The best order of 9 unequal line charges in a linear harmonic trap

9 classical particles move on the x axis: 3 of kind A (charge q = 4, trap energy 2x²) and 6 of kind B (charge q = 9, trap energy 4.5x²). A pair at distance r adds −qq′ ln r. Find the order in the ground state, and enclose its energy E₀.

Bounds, including the cost of other orders, are rounded outwards (lower ones down, upper ones up), and the closest rival's energy down and its slack up. Percentages come from the printed bounds.

Clusters first. Write each trap energy as kx²/2. The k total 66, so Lagrange's identity bounds the trap energy below by Σ_pairs kk′r²/132, and each pair can be minimized alone.
pair | number | energy | best r | minimum
AA | 3 | (4/33)r² − 16 ln r | 8.124 | −25.5172
AB | 18 | (3/11)r² − 36 ln r | 8.124 | −57.4138
BB | 15 | (27/44)r² − 81 ln r | 8.124 | −129.1810
So E₀ ≥ −3047.72. The sum of a triple's three such pair energies has the minimum (certified as below) AAA −71.007 (×1), ABA −132.281 (×18), ABB −229.116 (×45), BBB −359.471 (×20). Each pair lies in 7 triples, and dividing the total by 7 gives E₀ ≥ −2850.25. The 126 clusters of 4, divided by 21, give −2720.39. The 126 clusters of 5, divided by 35, give −2627.11.

In a fixed order each pair energy is convex in x′ − x, so it lies above its tangent at trial positions, a constant force qq′/r. The particles then decouple. With G the net force on one from the others, minimizing kx²/2 − Gx gives E ≥ E_trial − Σ (kx − G)²/(2k) for that whole order. Take AABBBBBBA at −9.4, −7.7, −5.58, −3.05, −0.65, 1.73, 4.18, 6.85, 9.3. For each later particle, a row gives the distance, the pair energy and the force on that particle.
A₁ | 1.7, −8.49005, 9.4118 | 3.82, −48.24902, 9.4241 | 6.35, −66.54437, 5.6693 | 8.75, −78.08593, 4.1143 | 11.13, −86.74719, 3.2345 | 13.58, −93.90953, 2.651 | 16.25, −100.37134, 2.2154 | 18.7, −46.85638, 0.8556
A₂ | 2.12, −27.05098, 16.9811 | 4.65, −55.32722, 7.7419 | 7.05, −70.30899, 5.1064 | 9.43, −80.78026, 3.8176 | 11.88, −89.09483, 3.0303 | 14.55, −96.39328, 2.4742 | 17, −45.33141, 0.9412
B₃ | 2.53, −75.18576, 32.0158 | 4.93, −129.22246, 16.43 | 7.31, −161.12871, 11.0807 | 9.76, −184.54168, 8.2992 | 12.43, −204.12915, 6.5165 | 14.88, −97.20065, 2.4194
B₄ | 2.4, −70.91297, 33.75 | 4.78, −126.71968, 16.9456 | 7.23, −160.23736, 11.2033 | 9.9, −185.69532, 8.1818 | 12.35, −90.49162, 2.915
B₅ | 2.38, −70.23514, 34.0336 | 4.83, −127.56256, 16.7702 | 7.5, −163.20714, 10.8 | 9.95, −82.71261, 3.6181
B₆ | 2.45, −72.58313, 33.0612 | 5.12, −132.28551, 15.8203 | 7.57, −72.87095, 4.7556
B₇ | 2.67, −79.54836, 30.3371 | 5.12, −58.79356, 7.0313
B₈ | 2.45, −32.25917, 14.6939
particle | G | kx | slack
A₁ | −37.576 | −37.6 | 7.2×10⁻⁵
A₂ | −30.6809 | −30.8 | 0.0018
B₃ | −50.3564 | −50.22 | 0.0010
B₄ | −27.5687 | −27.45 | 0.00078
B₅ | −5.8212 | −5.85 | 4.6×10⁻⁵
B₆ | 15.4749 | 15.57 | 0.00050
B₇ | 37.6468 | 37.62 | 4.0×10⁻⁵
B₈ | 61.6514 | 61.65 | 1.1×10⁻⁷
A₉ | 37.2301 | 37.2 | 0.00011
The rows' pair energies sum to −529.25381 − 464.28697 − 851.40841 − 634.05695 − 443.71745 − 277.73959 − 138.34192 − 32.25917, and the trap adds 955.40140. The minimum for AABBBBBBA is therefore in [−2415.6673, −2415.6628].

trial for AABBBBBBA | lower | upper | gap/(Σ_pairs qq′)
equal spacing 2.3 from −9.7, matched to the equilibrium | −2435 | −2406 | 1.5%
equilibrium rounded to 0.1 | −2416.10 | −2415.54 | 0.029%
equilibrium rounded to 0.01 | −2415.6673 | −2415.6628 | 0.00024%
equilibrium rounded to 0.001 | −2415.66396 | −2415.66385 | 5.8×10⁻⁶%
Here Σ_pairs qq′ = 1911. Measured from the final upper bound, the cluster bounds leave 33%, 23%, 16% and 11%.

The closest rival, ABABBBBBA, taken at −9.33, −6.89, −4.9, −3.03, −0.65, 1.73, 4.18, 6.85, 9.3, has the unbalanced forces 0.089, −0.124, −0.005, −0.183, 0.261, −0.075, 0.024, −0.004, 0.028, so it can't go below its energy less its slack, −2414.191 − 0.008 = −2414.199. Certifying all 44 orders (up to reflection) at their equilibria, in interval arithmetic, took 0.1 s. The table has the lowest 14 and the highest two.
rank | order | spacings | E, at least
1 | AABBBBBBA | 1.70, 2.11, 2.53, 2.40, 2.38, 2.45, 2.67, 2.45 | −2415.66388
2 | ABABBBBBA | 2.43, 1.99, 1.87, 2.39, 2.38, 2.45, 2.67, 2.45 | −2414.20
3 | ABBABBBBA | 2.45, 2.65, 1.82, 1.77, 2.36, 2.45, 2.67, 2.45 | −2413.51
4 | ABBBABBBA | 2.45, 2.66, 2.43, 1.76, 1.76, 2.43, 2.66, 2.45 | −2413.31
5 | AABBBBBAB | 1.70, 2.11, 2.53, 2.40, 2.38, 2.44, 1.96, 2.18 | −2412.76
6 | AAABBBBBB | 1.66, 1.44, 1.94, 2.44, 2.38, 2.40, 2.53, 2.90 | −2412.50
7 | AABABBBBB | 1.70, 2.09, 1.88, 1.81, 2.36, 2.40, 2.53, 2.90 | −2411.71
8 | AABBBBABB | 1.70, 2.11, 2.53, 2.40, 2.36, 1.81, 1.88, 2.88 | −2411.70
9 | AABBABBBB | 1.70, 2.11, 2.51, 1.78, 1.76, 2.38, 2.53, 2.90 | −2411.30
10 | ABABBBBAB | 2.43, 1.99, 1.87, 2.39, 2.37, 2.44, 1.96, 2.18 | −2411.29
11 | AABBBABBB | 1.70, 2.11, 2.52, 2.38, 1.76, 1.78, 2.51, 2.90 | −2411.29
12 | ABBBBBAAB | 2.45, 2.67, 2.45, 2.37, 2.38, 1.84, 1.33, 2.13 | −2410.99
13 | ABBABBBAB | 2.45, 2.65, 1.82, 1.77, 2.36, 2.43, 1.96, 2.18 | −2410.60
14 | ABBBBABAB | 2.45, 2.67, 2.45, 2.36, 1.77, 1.81, 1.95, 2.17 | −2410.57
43 | BBAAABBBB | 2.86, 1.83, 1.19, 1.17, 1.71, 2.37, 2.52, 2.90 | −2404.39
44 | BBBAAABBB | 2.89, 2.50, 1.73, 1.15, 1.15, 1.73, 2.50, 2.89 | −2403.75
The first equilibrium's energy is at most −2415.66387. So −2415.66388 ≤ E₀ ≤ −2415.66387, and the ground state is AABBBBBBA. Any inequivalent order costs at least 1.4 more, about 0.073% of Σ_pairs qq′.